One proton and three neutrons in the 0d5/2 shell with a quadrupole force: bounds on the lowest T = 1 level

One proton and three neutrons occupy one j = 5/2 orbit, a finite basis of 12 states. In MeV,
H = −n₀ − 0.66 n₁ − 0.1 n₂ + 0.41 n₃ + 0.5 n₄ − 0.36 n₅,
where n_J counts the pairs of angular momentum J = 0, …, 5 (isospin 1 for even J, 0 for odd). The pair energies are those of a pure quadrupole–quadrupole attraction, rounded. Bound E, the lowest of the 13 levels with isospin T = 1 and any total spin I.

After allowing for any numerical error, bounds are rounded outwards (lower ones down, upper ones up). Gaps and percentages come from the printed numbers.

⟨H⟩ depends only on the mean n_J ≥ 0, so minimizing it under any conditions that every state obeys bounds E from below. There are 4·3/2 = 6 pairs, so E ≥ 6·(−1) = −6. Written as a sum over pairs, T² fixes Y = n₀ + n₂ + n₄ at T(T + 1)/2 + 3·4·2/8 = 4. These sum rules give −5.32, at n₀ = 4 and n₁ = 2.

The square of the rank-k multipole operator (k = 1, …, 5) can't be negative. Recoupled into pairs, it is G_k = 4 + 2 Σ R_k(J) n_J ≥ 0, with R_k(J) = −6(−1)^J{5/2 5/2 J; 5/2 5/2 k} (a 6j symbol). The isovector one (k ≥ 1) is G′_k = 12 + 2 (Σ_(J even) − 3 Σ_(J odd)) R_k(J) n_J ≥ 0. The SO(5) quasi-spin Casimir gives n₀ = [(4 − v)(14 − v)/4 + t(t + 1) − 2]/6 at seniority v and reduced isospin t. State counting allows (v, t) = (2, 1), (2, 0) and (4, 1), with n₀ = 1, 2/3 and 0, so n₀ ≤ 1.

Of these 11 inequalities the minimum violates five. Each step imposes the violated one that raises the bound most. Only the closest runners-up are named.
1. Imposing n₀ ≤ 1 gives E ≥ −2.62, at n₀ = 1, n₁ = 2 and n₂ = 3. In its place, G₃ (which was −5.3) would give −3.65, G₁ (which was −7.5) would give −3.97 and G₅ (which was −1.1) would give −4.52.
2. G₁ = 4 − (70 n₀ + 62 n₁ + 46 n₂ + 22 n₃ − 10 n₄ − 50 n₅)/35 is −5.49 there. Imposing G₁ ≥ 0 gives E ≥ −2.11, at n₀ = 1, n₁ = 2/7, n₂ = 3 and n₅ = 12/7. In its place, G′₅ (which was −0.71) would give −2.57.
Now all 11 hold. The linear program's multipliers give a certificate, in which no term after the first is negative in this sector. Using Σ n_J = 6,
H = −737/350 + (337/350) n₃ + (9/20) n₄ + (117/140) (1 − n₀) + (3/32) G₁ + (181/350) (Y − 4) ≥ −737/350.
Leaving out one group at a time, the linear program falls to −2.57 without the odd-rank G_k and to −2.52 without seniority, and can spare the G′_k or the even-rank G_k.

Trial states in this sector bound E from above. The best T = 1 vector in 16 determinants (9 ms), with n_J ≈ 0.75, 0.54, 1.89, 0.42, 1.36, 1.05, gives E ≤ −0.82. The best vector's excess of 1.29 MeV over −2.11 comes from the certificate's terms (multiplier times value in the unrounded state), led by (9/20)·1.36 for n₄ (47%), (337/350)·0.417 for n₃ (31%), (117/140)·0.250 for (1 − n₀) (16%) and (3/32)·0.686 for G₁ (5%). The other 1% is rounding.

For O of the form a†a†a† (T1) or a†a†a (T2), the three-body terms of O†O + OO† ≥ 0 cancel, which leaves 25 matrix conditions on the n_J, of size ≤ 6. Step 2 violates four, above all T2 at rank 5/2 and isospin 1/2. That one implies −9 n₀ + 33 n₁ − 2 n₂ + 12 n₃ + 7 n₄ − n₅ ≥ 0, where step 2 has −7.3, and this cut alone gives −1.98. With all 25, a minimum (uncertified) has n_J ≈ 1.00, 0.60, 2.37, 0.00, 0.63, 1.40.
conditions | E ≥ | gap | time
sum rules | −5.32 | 338% | <1 ms
linear program | −2.11 | 97% | 1 ms
+ T1 | −2.11 | 97% | 20 ms
+ T2 | −1.83 | 76% | 40 ms
Gaps to the upper bound are shares of the 1.33 MeV of binding below 0.51, the mean energy of all T = 1 states. So −1.83 ≤ E ≤ −0.82 MeV, with the lower bound from the T2 row, whose own certificate isn't printed.

With one proton, other numbers of neutrons and the least isospin that each allows, the two lower bounds and the upper one are:
neutrons | levels | linear program | + T1, T2 | E ≤
1 | 3 | −0.66 | −0.66 | −0.65
2 | 9 | −1.97 | −1.96 | −1.63
3 | 13 | −2.11 | −1.83 | −0.82
4 | 11 | −1.71 | −1.44 | −0.52
5 | 5 | −0.46 | 0.44 | 1.50
The second difference E(2) + E(4) − 2E(3) is therefore between −1.76 and 1.51 MeV. Its sign is left open.